Free energy of the spin-½ XYZ model on the square lattice with axial second neighbours at T = 16

The infinite square lattice with axial second neighbours has a site at each integer (x,y). Bonds join sites that differ by (1,0), (0,1) or (2,0). Each site has Pauli matrices X, Y, Z, and H is the sum of XᵢXⱼ + 2 YᵢYⱼ + 4 ZᵢZⱼ over bonds. Bound f = −T ln tr e^(−H/T) per site.

Bounds are rounded outwards (lower ones down, upper ones up). Gaps and their scale Δ come from the printed numbers, and Δ is rounded up.

Cover the lattice with copies of a tile of N sites. The product of their Gibbs states gives Nf ≤ −T ln tr e^(−H_tile/T) + ⟨cut bonds⟩ (Gibbs–Bogoliubov). For a lower bound, put bonds related by H's symmetries in one class, and divide each coupling in the tile by the share of its class that the tiles keep. H is then the mean of that tiling's symmetric images, and as f is concave in H, Nf is at least the scaled tile's free energy.

The tile 1 = (0,0), 2 = (0,1), repeated by (1,0) and (0,2), has these levels.
even number of ↓: on ↑↑, ↓↓, [4, −1; −1, 4] gives 3, 5
odd number of ↓: on ↑↓, ↓↑, [−4, 3; 3, −4] gives −7, −1
The trace is e^(7/16) + e^(1/16) + e^(−3/16) + e^(−5/16) ≈ 4.174, and the cut bonds average zero, so f ≤ −11.4309. It lacks a class of bond, and so gives no lower bound.

The tile 1 = (−1,0), 2 = (0,0), 3 = (1,0), repeated by (3,0) and (0,1), has these levels.
even number of ↓: on ↑↑↑, ↑↓↓, ↓↑↓, ↓↓↑, [12, −1, −1, −1; −1, −4, 3, 3; −1, 3, −4, 3; −1, 3, 3, −4] gives −7 (×2), 7 − 2√7, 7 + 2√7
odd number of ↓: on ↑↑↓, ↑↓↑, ↓↑↑, ↓↓↓, [−4, 3, 3, −1; 3, −4, 3, −1; 3, 3, −4, −1; −1, −1, −1, 12] gives −7 (×2), 7 − 2√7, 7 + 2√7
The trace is 4e^(7/16) + 2e^(−0.1068) + 2e^(−0.7682) ≈ 8.9204, so f ≤ −11.6711.

The tile 1 = (−2,0), 2 = (−1,0), 3 = (0,0), 4 = (1,0), repeated by (4,0) and (0,1), has these levels.
even number of ↓: the characteristic polynomial has the factor E³ − 7E² − 329E + 1055, and the levels are −16.618, 4 − √257, −7 (×2), −1, 3.093, 4 + √257, 20.525
odd number of ↓: −7 (×2), 2 − √73, 1 − 2√5, 3, 5, 1 + 2√5, 2 + √73
With them unrounded, the trace is e^(1.04) + e^(0.75) + 4e^(7/16) + e^(0.41) + e^(0.22) + … ≈ 19.1297, so f ≤ −11.8049.

These are the bounds from the most compact tiles found, with times that leave out that search.
N | bonds kept | f ≥ | f ≤ | time
2 | 1 of 6 | – | −11.4309 | <0.01 s
3 | 3 of 9 | – | −11.6711 | <0.01 s
4 | 5 of 12 | – | −11.8049 | <0.01 s
5 | 7 of 15 | – | −11.8815 | <0.01 s
6 | 9 of 18 | −14.9238 | −12.0171 | 0.02 s
7 | 11 of 21 | −14.7392 | −12.0416 | 0.03 s
8 | 14 of 24 | −14.3889 | −12.1538 | 0.05 s
9 | 16 of 27 | −14.3659 | −12.1552 | 0.2 s
10 | 19 of 30 | −14.1180 | −12.2310 | 0.7 s

Now order the sites by y, then x. Give each a shield, a few earlier sites, and let h be its bonds to earlier sites. By strong subadditivity, f is at least the mean over sites of ⟨h⟩ − T[S(site and shield) − S(shield)]. Each term alone is at least −T ln λmax(R), where R is e^(−h/T) traced over the site.
(0,0) has the earlier neighbours (−1,0), (−2,0), (0,−1), and R has eigenvalues 2.087 (×4), 2.222 (×2), 2.680 (×2). Its shield then grows by (2,−1), (1,−1), (3,−1).
So −16 ln(2.680) gives f ≥ −15.78. The Markov entropy decomposition instead minimizes that mean over density matrices that agree wherever their images under H's symmetries overlap, with shields grown to k sites. Its gap to the best tiling's f ≤ −12.2310 is given relative to Δ = 1.92, the most that the best lower bound lets f lie below −T ln 2.
k | unknown averages | f ≥ | gap/Δ | time
3 | 36 | −13.5519 | 69% | 0.09 s
4 | 120 | −13.3637 | 59% | 0.2 s
5 | 291 | −13.0800 | 44% | 2 s
6 | 1593 | −13.0041 | 40% | 130 s

These are some uncertified averages in the density matrices that attain those bounds.
average | k = 3 | k = 4 | k = 6
⟨XX⟩ on (0,0), (1,0) | −0.071 | −0.070 | −0.060
⟨YY⟩ on (0,0), (1,0) | −0.103 | −0.105 | −0.088
⟨ZZ⟩ on (0,0), (1,0) | −0.115 | −0.217 | −0.144
⟨XX⟩ on (0,0), (0,1) | −0.078 | −0.087 | −0.087
⟨YY⟩ on (0,0), (0,1) | −0.122 | −0.139 | −0.132
⟨ZZ⟩ on (0,0), (0,1) | −0.415 | −0.355 | −0.307
⟨XX⟩ on (0,0), (2,0) | −0.067 | −0.067 | −0.073
⟨YY⟩ on (0,0), (2,0) | −0.097 | −0.100 | −0.107
⟨ZZ⟩ on (0,0), (2,0) | −0.396 | −0.244 | −0.285

For comparison, the high-temperature series −T ln 2 − (63/2)T⁻¹ + 49T⁻² − (1099/4)T⁻³ is no bound. It is set beside the bounds on f here.
T | k = 4 ≥ | tiles ≤ | series
64 | −45.024 | −44.666 | −44.843
32 | −23.431 | −22.777 | −23.126
16 | −13.364 | −12.231 | −12.935
8 | −9.534 | −7.605 | −9.254
4 | −8.967 | −6.029 | −11.878